Bounds from closed walks for the Hubbard model on the Laves graph at n = 1

Spin-½ electrons move on an infinite three-dimensional lattice with sites A, B, C and D in each cell. Each cell's bonds, with the far end's cell offset in brackets, are A–B, A–C, A–D, B–C(1,0,0), C–D(0,1,0), D–B(0,0,1). Each site has three bonds.

  H = −Σ_bonds t T_ij + Σ_sites U d_i,

with T_ij = Σ_σ (c†_iσ c_jσ + h.c.), n_i = n_i↑ + n_i↓ and d_i = n_i↑ n_i↓. Here t = 1 and U = 3. There is n = 1 electron per site, and e is the ground-state energy per site. What do closed walks prove about e and ⟨d⟩?

Bounds are rounded outwards (lower ones down, upper ones up). Gaps come from the printed bounds.

The Langer–Mattis bound. The lattice is bipartite, so averaging over particle–hole conjugation makes every ⟨n_iσ⟩ = ½. Then b_iσ = (2n_i,−σ − 1)c_iσ has {b, b†} = 1 and ⟨{c, b†}⟩ = 0, so c and b obey Pauli's principle as two orbitals would. Since d = (c†b + b†c)/4 + n_σ/2, H is quadratic in them apart from U/4 per site, and a level ε of the hopping matrix gives the block [[ε, 0.375], [0.375, 0]] for each spin. Filling the negative levels gives
  e ≥ 0.75 − avg √(ε² + 0.5625),
where avg is the mean over that matrix's spectrum. The Fermi sea in a staggered magnetic field ±Δ has ⟨d_i⟩ = ¼ − m_i², m_i being its staggered shift of ⟨n_i↑⟩. With |U|m² ≥ 2Δm − Δ²/|U|,
  e ≤ 0.75 + Δ²/3 − avg √(ε² + Δ²).

At wave vector k the levels solve ε⁴ − 6ε² + (2 cos k₁ + 2 cos k₂ + 2 cos k₃ + 2 cos(k₁ + k₂ + k₃))ε + 3 − 2 cos(k₁ + k₂) − 2 cos(k₁ + k₃) − 2 cos(k₂ + k₃) = 0. Let w count the walks of j steps to each site. Then Σw², averaged over the start, is M_2j = avg ε^2j.
  From A (and likewise B, C and D), by j:
    1: 1 on B, C, D. Σw² = 3.
    2: 3 on A; 1 on B(−1,0,0), C(0,−1,0), D(0,0,−1), B(0,0,1), D(0,1,0), C(1,0,0). Σw² = 15.
    3: 5 on B, C, D; 1 on B(−1,−1,0), D(−1,0,−1), A(−1,0,0), C(0,−1,−1), A(0,−1,0), A(0,0,−1), A(0,0,1), A(0,1,0), B(0,1,1), A(1,0,0), C(1,0,1), D(1,1,0). Σw² = 87.
    4: 15 on A; 7 on 6 sites; 1 on 24 sites. Σw² = 543.
    5: 29 on 3 sites; 9 on 12 sites; 3 on A(−1,−1,−1), A(1,1,1); 2 on 9 sites; 1 on 24 sites. Σw² = 3573.
    6: 87 on A; 47 on 6 sites; 13 on 12 sites; 12 on 6 sites; 11 on 6 sites; 2 on 18 sites; 1 on 30 sites. Σw² = 24543.
So M_2 = 3, M_4 = 15, M_6 = 87, M_8 = 543, M_10 = 3573 and M_12 = 24543.

In x = ε², the square root has negative even derivatives and positive odd ones. So Gauss's quadrature overestimates its mean, and Radau's, with an extra node at x = 0, underestimates it.
  One Gauss node, at M_2: e ≥ 0.75 − √(3 + 0.5625) ≥ −1.1375.
  One Radau node, at M_4/M_2 = 5 with weight M_2²/M_4 = 0.6, and Δ = 1: 0.75 + 1/3 − (0.4) × 1 − (0.6)√(5 + 1) gives e ≤ −0.7863.
More nodes are zeros of the orthogonal polynomials P_(j+1) = εP_j − a_j P_(j−1), with a_j = 3, 2, 2, 2, 3.25, 79/52. Each sum is of weight × square root, and its bound is certified from unrounded values.
  Gauss, to M_6: x² − 7x + 6 = 0 at 1.00000 and 6.00000; 0.60000 × 1.25000 + 0.40000 × 2.56174 ≈ 1.77470, so e ≥ −1.0247.
  Radau, to M_8, Δ = 0.84: x² − 9x + 16 = 0 at 2.43845 and 6.56155; 0.25000 × 0.84000 + 0.46595 × 1.77315 + 0.28405 × 2.69577 ≈ 1.80193, so e ≤ −0.8167.
  Gauss, to M_10: 4x³ − 49x² + 155x − 78 = 0 at 0.61780, 4.31164 and 7.32056; 0.47123 × 1.08642 + 0.38620 × 2.20775 + 0.14257 × 2.80768 ≈ 1.76488, so e ≥ −1.0149.
  Radau, to M_12, Δ = 0.78: 26x³ − 358x² + 1363x − 1139 = 0 at 1.15853, 4.91099 and 7.69971; 0.13872 × 0.78000 + 0.39664 × 1.32926 + 0.37190 × 2.34934 + 0.09274 × 2.88238 ≈ 1.77647, so e ≤ −0.8236.
Walks of 16 steps give −1.0132 ≤ e ≤ −0.8245, and of 24 steps give −1.0125 ≤ e ≤ −0.8248, and of 32 steps give −1.0124 ≤ e ≤ −0.8248, in <0.1 s. By Radau's rule the lower formula is at most −1.0123.

Anderson's bound instead spreads one cell of H − μN over equivalent terms of an operator h on the sites B000 A100 B100 C100 D100 D110, numbered from 1, and takes its lowest level over all particle numbers. Sites are named by position, so B100 is site B of cell (1,0,0). The best weights, at μ = 1.49, round to
  h = −3.95(T_14 + T_23 + T_25 + T_46)/4 − 2.05 T_24 + 0.33(d_1 + d_3 + d_5 + d_6)/4 + 11.67(d_2 + d_4)/2 − 0.14(n_1 + n_3 + n_5 + n_6)/4 − 5.82(n_2 + n_4)/2.
With 0, 1, 2, … electrons the lowest levels are about 0.00, −5.33, −8.98, −9.72, −10.389, −10.403, −10.419, −10.391, −10.36, −9.68, −8.93, −5.26, 0.08. The proved minimum gives e ≥ [−10.4186 + 1.49 × 4]/4 ≥ −1.1147.
Below, U varies, and the best bounds' gap is relative to |upper bound|.
U | Langer–Mattis | cluster | upper bound | gap
0.75 | −1.3722 | −1.5530 | −1.3480 | 1.8%
1.5 | −1.2315 | −1.3908 | −1.1622 | 6.0%
3 | −1.0124 | −1.1147 | −0.8248 | 23%
6 | −0.7282 | −0.7224 | −0.4735 | 53%
12 | −0.4465 | −0.3694 | −0.2464 | 50%
The cluster is better at U = 6 and 12. At large U the two formulas tend to −6/|U| and −3/|U|.

Thus, at U = 3, −1.0124 ≤ e ≤ −0.8248. The lower bound comes from walks of 32 steps, by a separate certificate that is not shown. Since e is concave in U with slope ⟨d⟩, the chord to U = 12 gives ⟨d⟩ ≥ (−0.3694 + 0.8248)/9 ≥ 0.050, and that to U = 0 gives ⟨d⟩ ≤ (−0.8248 + 1.5426)/3 ≤ 0.240. The bound −1.5426 at U = 0 is from the same Gauss rule. Uncertified, the lower formula's slope is 0.124.